Young-diagram inequalities for an SU(4) strip with three sites, one triangle and one square per cell

For each n ∈ ℤ, the sites aₙ, bₙ and cₙ have four states (colours), P swaps two sites, and

H = Σₙ [P(aₙ, bₙ) + P(bₙ, aₙ₊₁) + P(aₙ, cₙ) + P(cₙ, aₙ₊₁) + P(bₙ, bₙ₊₁)].

Bound the ground-state energy per cell, e, in exact rationals.

Bounds and percentage ranges are rounded outwards (lower ends down, upper ends up), but values after ≈ are rounded to the nearest. The gap and percentages come from the printed bounds.

Averaged over n, let x = ⟨P(aₙ, bₙ) + P(bₙ, aₙ₊₁)⟩/2, y = ⟨P(aₙ, cₙ) + P(cₙ, aₙ₊₁)⟩/2 and z = ⟨P(bₙ, bₙ₊₁)⟩, so that e = 2x + 2y + z. A block here is two groups of sites, with one coupling inside each and one between them. The sum P(A) of all swaps in a group equals Σ(column − row) over the boxes of its Young diagram, which has at most four rows and is written by row lengths. The swaps across are P(A; B) = P(A ∪ B) − P(A) − P(B), and α⊗β → γ gives the diagrams of A, B and A ∪ B. A block's lowest level, averaged over its images under the lattice's symmetries, is a linear inequality on the means, and a linear program combines these.

Single bonds give x ≥ −1, y ≥ −1 and z ≥ −1, so e ≥ −2 − 2 − 1 = −5. Such blocks of three or four gain nothing in x, y and z alone.

Blocks of five sites:
- P(b₁, c₁, b₂, c₂; a₂) is least for [211]⊗[1] → [2111], at −5 + 2 = −3, so x + y ≥ −3/2 (the last optimum had −2).
- P(b₁, a₂, a₃, b₃; b₂) is least for [211]⊗[1] → [2111], at −5 + 2 = −3, so x + z ≥ −3/2 (was −2).
Then e = (x + y) + (x + z) + y ≥ −3/2 − 3/2 − 1 = −4. An optimal point is x = −1/2, y = −1, z = −1. Such blocks of six gain nothing in x, y and z alone.

Bring in the uncoupled p = ⟨P(bₙ, cₙ₊₁) + P(cₙ, bₙ₊₁)⟩/2, which must cancel in the end:
- P(b₁, a₂, a₃, b₃; b₂, c₂) is least for [211]⊗[2] → [2211], at −5 + 2 − 1 = −4, tied with [22]⊗[11] → [2211], [22]⊗[2] → [222] and [31]⊗[11] → [3111], so x + y + z + p ≥ −2.
- 2P(c₁, b₂; a₂) − P(c₁, b₂) is least for [11]⊗[1] → [111], at 2(−3 + 1) − (−1) = −3, tied with [2]⊗[1] → [21], so 2x + 2y − p ≥ −3.
Then e = (2/3)(x + y + z + p) + (2/3)(2x + 2y − p) + (1/3)z ≥ −4/3 − 2 − 1/3 = −11/3 ≈ −3.6667. An optimal point is x = −1/2, y = −5/6, z = −1, p = 1/3.

All two-group blocks of up to six among seven consecutive sites (ordered a₁, b₁, c₁, a₂, …), with 13 unknowns, give e ≥ −3.5156 from 11 inequalities, a separate certificate that is not printed. The uncoupled p was picked with hindsight, by trying subsets of the means in this program's certificate.

From above, take products of antisymmetrized blocks. A swap is −1 inside one, and between blocks its mean is the chance of equal colours. Periods of 1, 2, 3 and 4 cells were searched.
- Single sites, repeated every two cells: give colour 1 to a₁, a₂, colour 2 to b₁, c₁, c₂ and colour 3 to b₂. Then x = 0, y = 0 and z = 0, so e ≤ 0.
- Pairs, repeated every three cells: antisymmetrize a₁b₁ in colours {1, 2}, c₁a₂ in colours {3, 4}, b₂b₃ in colours {3, 4} and c₂a₃ in colours {1, 2}; give colour 3 to c₃. Then x = (−1 + 1/2 + 4×0)/6 = −1/12, y = (−2×1 + 4×0)/6 = −1/3 and z = (2×0 − 1)/3 = −1/3, so e ≤ −7/6 ≈ −1.1667.
- Up to four sites, repeated every four cells: antisymmetrize a₁b₁c₁a₂ in a singlet, b₂c₂a₃b₃ in a singlet and c₃a₄b₄c₄ in a singlet. Then x = (−5×1 + 3×1/4)/8 = −17/32, y = (−5×1 + 3×1/4)/8 = −17/32 and z = (3×1/4 − 1)/4 = −1/16, so e ≤ −35/16 = −2.1875.

Numerically, weighted clusters of 8 sites certify e ≥ −3.126 (0.7 s for the best cluster tried), and a matrix-product state of bond dimension 32 certifies e ≤ −2.688 (9 s). The gap between the rational bounds −3.5156 (from all two-group blocks) and −35/16 is 1.33, about 34% of the best upper bound's depth below the infinite-temperature energy of 1.25. By the numerical bounds, the rational lower bound's own error is 29 to 63% of that gap.

The matrix-product state has x = −0.5346, y = −0.6010, z = −0.4174 and p = 0.1829 (uncertified). Its excess over −11/3, which includes its own error, is the sum of each inequality's slack times its multiplier:

inequality | slack | multiplier | product
x + y + z + p ≥ −2 | 0.6299 | 2/3 | 0.4199
2x + 2y − p ≥ −3 | 0.5459 | 2/3 | 0.3639
z ≥ −1 | 0.5826 | 1/3 | 0.1942

These products, from the rounded means, add up to 0.9780.